NH₃⁹⁺ as an irregular cluster: a two-sided bound from Temple's inequality, with the next level bounded by Sturmians

An electron moves around these fixed nuclei, with positions (x, y, z) in bohr:
  1: charge 7 at (0, 0, 0)
  2: charge 1 at (−0.12, −0.13, 0.02)
  3: charge 1 at (0, −0.18, −0.01)
  4: charge 1 at (0.12, −0.12, 0.02)
E is the ground-state energy. In atomic units, without the constant repulsion between the nuclei, H = −∇²/2 + V, where V is the sum over the nuclei of −(charge)/(distance from the nucleus). Write Δ for ∇².
A variational calculation with many Gaussians gives E ≈ −39.267 (computed). It guides the search, but the proof does not rely on it. The task is to bound E from both sides, without a basis set. Proved bounds are rounded outwards at each step, and the window comes from the printed bounds.

Let E₁ be the next level. On these states (H − E)(H − E₁) ≥ 0, as no level lies between. For a trial state with mean ⟨H⟩ < E₁ and variance σ² = ⟨H²⟩ − ⟨H⟩², that gives
  ⟨H⟩ − σ²/(E₁ − ⟨H⟩) ≤ E ≤ ⟨H⟩ (Temple's inequality).
E₁ may be replaced by a proved lower bound that is still above ⟨H⟩, but not by a variational estimate, which is too high. So first bound E₁ from below.

Let T = (k² − ∇²)/2. By the Birman–Schwinger principle, H has as many levels below −k²/2 as −kT⁻¹V has eigenvalues above k. For one nucleus of charge Z, that operator's eigenvalues are Z/n, and its eigenfunctions are the Sturmians of shell n, which are hydrogen-like orbitals that all have the exponent k. Keep the shells n ≤ N on each nucleus, and raise its other eigenvalues to Z/(N + 1). In the inner product ⟨f|T|g⟩, that gives
  −kT⁻¹V ≤ C + F,
where the number C is the sum of Z/(N + 1) over the nuclei, and F is the sum of Z(1/n − 1/(N + 1)) times the projection on each shell that is kept. F has finite rank, so its eigenvalues are those of a small matrix of the Sturmians' overlaps. These are polynomials times exponentials, such as (1 + kR) exp(−kR) for two 1s Sturmians a distance R apart. If C plus F's second largest eigenvalue on these states is at most k, then E₁ ≥ −k²/2. Here are the smallest such k, rounded up, as shells are added:
  N | size of the matrix | C | k | F's two largest eigenvalues | −k²/2, rounded down
  1 | 4 | 5.000 | 5.33 | 4.448, 0.329 | −15
One more step, not shown, raises the bound by less than 5% of its distance from the computed E, so it is not kept. At k = 5.33, the condition was verified in interval arithmetic, which proves E₁ ≥ −15.

Terms that are alike share a coefficient, and are written as sums:
  Σ is over all the nuclei
  Σ_A is over nucleus 1
  Σ_C is over nucleus 3
  Σ_K is over the pair (1, 4), 0.17 apart
  Σ_L is over the pair (2, 3), 0.13 apart
  Σ_M is over the pair (3, 4), 0.14 apart
  Σ_N is over the pair (1, 2), 0.18 apart
  Σ_O is over the pair (1, 3), 0.18 apart
Inside a sum, a is the electron's distance from the first nucleus and b from the second. So |∇a| = 1 and Δa = 2/a, and c = ∇a·∇b is the cosine of the angle between the directions to the two nuclei. Also r² = x² + y² + z².

Now take ψ = P, with P a combination of Slater-like functions, so that Hψ = VP − ΔP/2. The variance is the mean square of Hψ/ψ − ⟨H⟩, the deviation of the local energy. The tables of regions show where that is large, but do not steer the search. Each round scans a fixed list of functions, with exponents and constants sized from the variational calculation, skipping any that are nearly combinations of those in use. Of the candidates that do not raise ⟨H⟩ too far, it keeps the one that gives the least σ². The others shown are sampled afterwards, favouring a low σ² or ⟨H⟩ but leaving out near-ties with the one kept. These rounds are only computed, and the last state is then treated rigorously.

Using the computed E, draw an exponent at random near 0.9√(−2E), and round it. Start with equal orbitals on all the nuclei, P = Σ(exp(−7.8a)).
Then ⟨H⟩ ≈ −33.9 and σ² ≈ 680. Temple's correction is about 680/19 ≈ 36.

Round 1. The variance comes from these regions:
  region | probability | share of σ² | mean deviation there
  within 0.05 of nucleus 1 | 2% | 20% | −90
  within 0.05 of nucleus 2 | 1% | 18% | 70
  within 0.05 of nucleus 3 | 2% | 17% | 60
  within 0.05 of nucleus 4 | 1% | 18% | 70
  in between | 84% | 27% | −2
  over 0.3 from every nucleus | 10% | under 0.5% | −0.4
Some of the candidates have these Laplacians:
  f = Σ_O(exp(−6.24a − 1.56b)), Δf = Σ_O((−12.48/a − 3.12/b + 2.4336(17 + 8c)) exp(−6.24a − 1.56b)).
  f = Σ_A(exp(−7.8a)), Δf = Σ_A((60.84 − 15.6/a) exp(−7.8a)).
  f = Σ_K(exp(−7.8b)/(0.2 + a)), Δf = Σ_K((−15.6/(b(0.2 + a)) + 60.84/(0.2 + a) − 2/(a(0.2 + a)²) + 15.6c/(0.2 + a)² + 2/(0.2 + a)³) exp(−7.8b)).
  f = Σ_M((a² − b²) exp(−15a)), Δf = Σ_M((−90a + 30b²/a + 225a² − 225b² + 60bc) exp(−15a)).
  f = Σ_M(exp(−7.8a)/(0.5 + b)), Δf = Σ_M((−15.6/(a(0.5 + b)) + 60.84/(0.5 + b) − 2/(b(0.5 + b)²) + 15.6c/(0.5 + b)² + 2/(0.5 + b)³) exp(−7.8a)).
  f = Σ_M((b − a) exp(−7.8b)), Δf = Σ_M((−2/a + 2/b − 15.6(b − a)/b + 15.6(c − 1) + 60.84(b − a)) exp(−7.8b)).
With the coefficients that minimize σ² for each of the 90 candidates, the results include:
  function | its coefficient | ⟨H⟩ | σ²
  Σ_O(exp(−6.24a − 1.56b)) | 140 | −39.01 | 39.9
  Σ_A(exp(−7.8a)) | 13 | −39.07 | 18.5
  Σ_K(exp(−7.8b)/(0.2 + a)) | −0.11 | −33.78 | 662
  Σ_M((a² − b²) exp(−15a)) | 17 | −34.36 | 603
  Σ_M(exp(−7.8a)/(0.5 + b)) | −0.36 | −34.76 | 613
  Σ_M((b − a) exp(−7.8b)) | 2.2 | −33.76 | 618
Keep Σ_A(exp(−7.8a)). Rounded, P = Σ(exp(−7.8a)) + 13 Σ_A(exp(−7.8a)).
Then ⟨H⟩ ≈ −39.07 and σ² ≈ 18. Temple's correction is about 18/24 ≈ 0.75.

Round 2. The variance comes from these regions:
  region | probability | share of σ² | mean deviation there
  within 0.05 of nucleus 1 | 3% | 19% | 4
  within 0.05 of nucleus 2 | 1% | 4% | 3
  within 0.05 of nucleus 3 | 1% | 4% | within ±0.5
  within 0.05 of nucleus 4 | 1% | 4% | 2
  in between | 84% | 60% | −0.7
  over 0.3 from every nucleus | 10% | 9% | 4.1
Some of the candidates have these Laplacians:
  f = Σ_C(a² exp(−15a)), Δf = Σ_C((6 − 90a + 225a²) exp(−15a)).
  f = Σ_K((a − b) exp(−7.8a)), Δf = Σ_K((2/a − 15.6(a − b)/a − 2/b + 15.6(c − 1) + 60.84(a − b)) exp(−7.8a)).
  f = Σ_K((b² − a²) exp(−20b)), Δf = Σ_K((40a²/b − 120b − 400a² + 80ac + 400b²) exp(−20b)).
  f = Σ_N(b² exp(−7.8a)), Δf = Σ_N((6 − 15.6b²/a + 60.84b² − 31.2bc) exp(−7.8a)).
With the coefficients that minimize σ² for each of the 89 candidates, the results include:
  function | its coefficient | ⟨H⟩ | σ²
  Σ_C(a² exp(−15a)) | 27 | −39.06 | 18.0
  Σ_K((a − b) exp(−7.8a)) | 9.6 | −39.07 | 10.9
  Σ_K((b² − a²) exp(−20b)) | 6.0 | −39.07 | 17.2
  Σ_O(exp(−6.24a − 1.56b)) | 11 | −39.12 | 8.10
  Σ_N(b² exp(−7.8a)) | −13 | −39.19 | 14.0
Keep Σ_O(exp(−6.24a − 1.56b)). Rounded, P = Σ(exp(−7.8a)) + 15 Σ_A(exp(−7.8a)) + 10 Σ_O(exp(−6.24a − 1.56b)).
Then ⟨H⟩ ≈ −39.11 and σ² ≈ 8.2. Temple's correction is about 8.2/24 ≈ 0.34.

Round 3. The variance comes from these regions:
  region | probability | share of σ² | mean deviation there
  within 0.05 of nucleus 1 | 3% | 2% | −1.0
  within 0.05 of nucleus 2 | 1% | 4% | −7
  within 0.05 of nucleus 3 | 1% | 7% | 4
  within 0.05 of nucleus 4 | 1% | 6% | −7
  in between | 84% | 60% | −0.4
  over 0.3 from every nucleus | 10% | 21% | 4.1
Some of the candidates have these Laplacians:
  f = Σ_O(exp(−7.8a)/(0.2 + b)), Δf = Σ_O((−15.6/(a(0.2 + b)) + 60.84/(0.2 + b) − 2/(b(0.2 + b)²) + 15.6c/(0.2 + b)² + 2/(0.2 + b)³) exp(−7.8a)).
  f = Σ_O(a² exp(−7.8b)), Δf = Σ_O((6 − 15.6a²/b + 60.84a² − 31.2ac) exp(−7.8b)).
  f = Σ_O(exp(−3.9a − 3.9b)/(a + b)), Δf = Σ_O((−7.8/(a(a + b)) − 7.8/(b(a + b)) + 30.42(1 + c)/(a + b) − 2/(a(a + b)²) − 2/(b(a + b)²) + 15.6(1 + c)/(a + b)² + 4(1 + c)/(a + b)³) exp(−3.9a − 3.9b)).
  f = Σ_K((a + b)² exp(−3.9a − 3.9b)), Δf = Σ_K((4(a + b)/a − 7.8(a + b)²/a + 4(a + b)/b − 7.8(a + b)²/b + 4(1 + c) − 31.2(1 + c)(a + b) + 30.42(1 + c)(a + b)²) exp(−3.9a − 3.9b)).
  f = Σ_L(exp(−7.8a)/(0.5 + b)), Δf = Σ_L((−15.6/(a(0.5 + b)) + 60.84/(0.5 + b) − 2/(b(0.5 + b)²) + 15.6c/(0.5 + b)² + 2/(0.5 + b)³) exp(−7.8a)).
With the coefficients that minimize σ² for each of the 88 candidates, the results include:
  function | its coefficient | ⟨H⟩ | σ²
  Σ_O(exp(−7.8a)/(0.2 + b)) | 0.23 | −39.131 | 7.95
  Σ_O(a² exp(−7.8b)) | −13 | −39.167 | 4.92
  Σ_O(exp(−3.9a − 3.9b)/(a + b)) | no gain (meaning under about 1%)
  Σ_K((a + b)² exp(−3.9a − 3.9b)) | −7.9 | −39.235 | 3.87
  Σ_L(exp(−7.8a)/(0.5 + b)) | 0.28 | −39.120 | 7.77
Keep Σ_K((a + b)² exp(−3.9a − 3.9b)). Rounded, P = Σ(exp(−7.8a)) + 14 Σ_A(exp(−7.8a)) + 13 Σ_O(exp(−6.24a − 1.56b)) − 8 Σ_K((a + b)² exp(−3.9a − 3.9b)).
Then ⟨H⟩ ≈ −39.23 and σ² ≈ 3.9. Temple's correction is about 3.9/24 ≈ 0.16.

Round 4. The variance comes from these regions:
  region | probability | share of σ² | mean deviation there
  within 0.05 of nucleus 1 | 4% | 1% | 0.1
  within 0.05 of nucleus 2 | 1% | 8% | −6
  within 0.05 of nucleus 3 | 1% | 33% | 8
  within 0.05 of nucleus 4 | 1% | 4% | −3.8
  in between | 86% | 43% | within ±0.05
  over 0.3 from every nucleus | 7% | 11% | 0.1
Some of the candidates have these Laplacians:
  f = Σ_L(exp(−7.8b)/(0.2 + a)), Δf = Σ_L((−15.6/(b(0.2 + a)) + 60.84/(0.2 + a) − 2/(a(0.2 + a)²) + 15.6c/(0.2 + a)² + 2/(0.2 + a)³) exp(−7.8b)).
  f = Σ_O((a² − b²) exp(−20a)), Δf = Σ_O((−120a + 40b²/a + 400a² − 400b² + 80bc) exp(−20a)).
  f = Σ_O((a − b)² exp(−3.9a − 3.9b)), Δf = Σ_O((4(a − b)/a − 7.8(a − b)²/a − 4(a − b)/b − 7.8(a − b)²/b + 4(1 − c) + 30.42(1 + c)(a − b)²) exp(−3.9a − 3.9b)).
  f = y exp(−7.8√(0.03 + r²))/(0.03 + r²), Δf = (−39y/((0.03 + r²)√(0.03 + r²)) − 10y/(0.03 + r²)² + 60.84r²y/(0.03 + r²)² + 39r²y/((0.03 + r²)²√(0.03 + r²)) + 8r²y/(0.03 + r²)³) exp(−7.8√(0.03 + r²)).
With the coefficients that minimize σ² for each of the 87 candidates, the results include:
  function | its coefficient | ⟨H⟩ | σ²
  Σ_L(exp(−7.8b)/(0.2 + a)) | −0.18 | −39.235 | 2.84
  Σ_O((a² − b²) exp(−20a)) | 9.0 | −39.230 | 3.64
  Σ_O(exp(−7.8a)/(0.2 + b)) | −0.38 | −39.227 | 3.53
  Σ_M(exp(−7.8a)/(0.5 + b)) | −0.49 | −39.237 | 2.07
  Σ_O((a − b)² exp(−3.9a − 3.9b)) | −19 | −39.238 | 1.92
  y exp(−7.8√(0.03 + r²))/(0.03 + r²) | −0.58 | −39.248 | 2.93
Keep Σ_O((a − b)² exp(−3.9a − 3.9b)). Rounded, P = Σ(exp(−7.8a)) + 13 Σ_A(exp(−7.8a)) + 9 Σ_O(exp(−6.24a − 1.56b)) − 7 Σ_K((a + b)² exp(−3.9a − 3.9b)) − 20 Σ_O((a − b)² exp(−3.9a − 3.9b)).
Then ⟨H⟩ ≈ −39.238 and σ² ≈ 1.9. Temple's correction is about 1.9/24 ≈ 0.079.

Round 5. The variance comes from these regions:
  region | probability | share of σ² | mean deviation there
  within 0.05 of nucleus 1 | 4% | 4% | −1.1
  within 0.05 of nucleus 2 | 1% | 5% | −2.4
  within 0.05 of nucleus 3 | 1% | 1% | −0.2
  within 0.05 of nucleus 4 | 1% | 5% | −0.1
  in between | 86% | 61% | 0.1
  over 0.3 from every nucleus | 7% | 24% | −0.1
Some of the candidates have these Laplacians:
  f = exp(−7.8√(0.1 + r²)), Δf = (60.84r²/(0.1 + r²) + 7.8r²/((0.1 + r²)√(0.1 + r²)) − 23.4/√(0.1 + r²)) exp(−7.8√(0.1 + r²)).
With the coefficients that minimize σ² for each of the 86 candidates, the results include:
  function | its coefficient | ⟨H⟩ | σ²
  exp(−7.8√(0.1 + r²)) | −5.7 | −39.258 | 1.25
  Σ_L(exp(−7.8a)/(0.5 + b)) | 0.097 | −39.238 | 1.86
  Σ_M(exp(−7.8a)/(0.5 + b)) | no gain
  y exp(−7.8√(0.03 + r²))/(0.03 + r²) | −0.35 | −39.248 | 1.50
Keep exp(−7.8√(0.1 + r²)). Rounded, P = Σ(exp(−7.8a)) + 12 Σ_A(exp(−7.8a)) + 10 Σ_O(exp(−6.24a − 1.56b)) − 4 Σ_K((a + b)² exp(−3.9a − 3.9b)) − 23 Σ_O((a − b)² exp(−3.9a − 3.9b)) − 6 exp(−7.8√(0.1 + r²)).
Then ⟨H⟩ ≈ −39.258 and σ² ≈ 1.3. Temple's correction is about 1.3/24 ≈ 0.054.
One more round still finds a gain, but only five rounds were planned, so stop here.

For the last state kept, integration with interval arithmetic on boxes, with separate bounds at the nuclei and far away, gives −39.2628 ≤ ⟨H⟩ ≤ −39.2536 and σ² ≤ 1.29. Temple's correction is at most 1.29/24.2 ≤ 0.0534, which proves −39.3162 ≤ E ≤ −39.2536, a window of 0.063.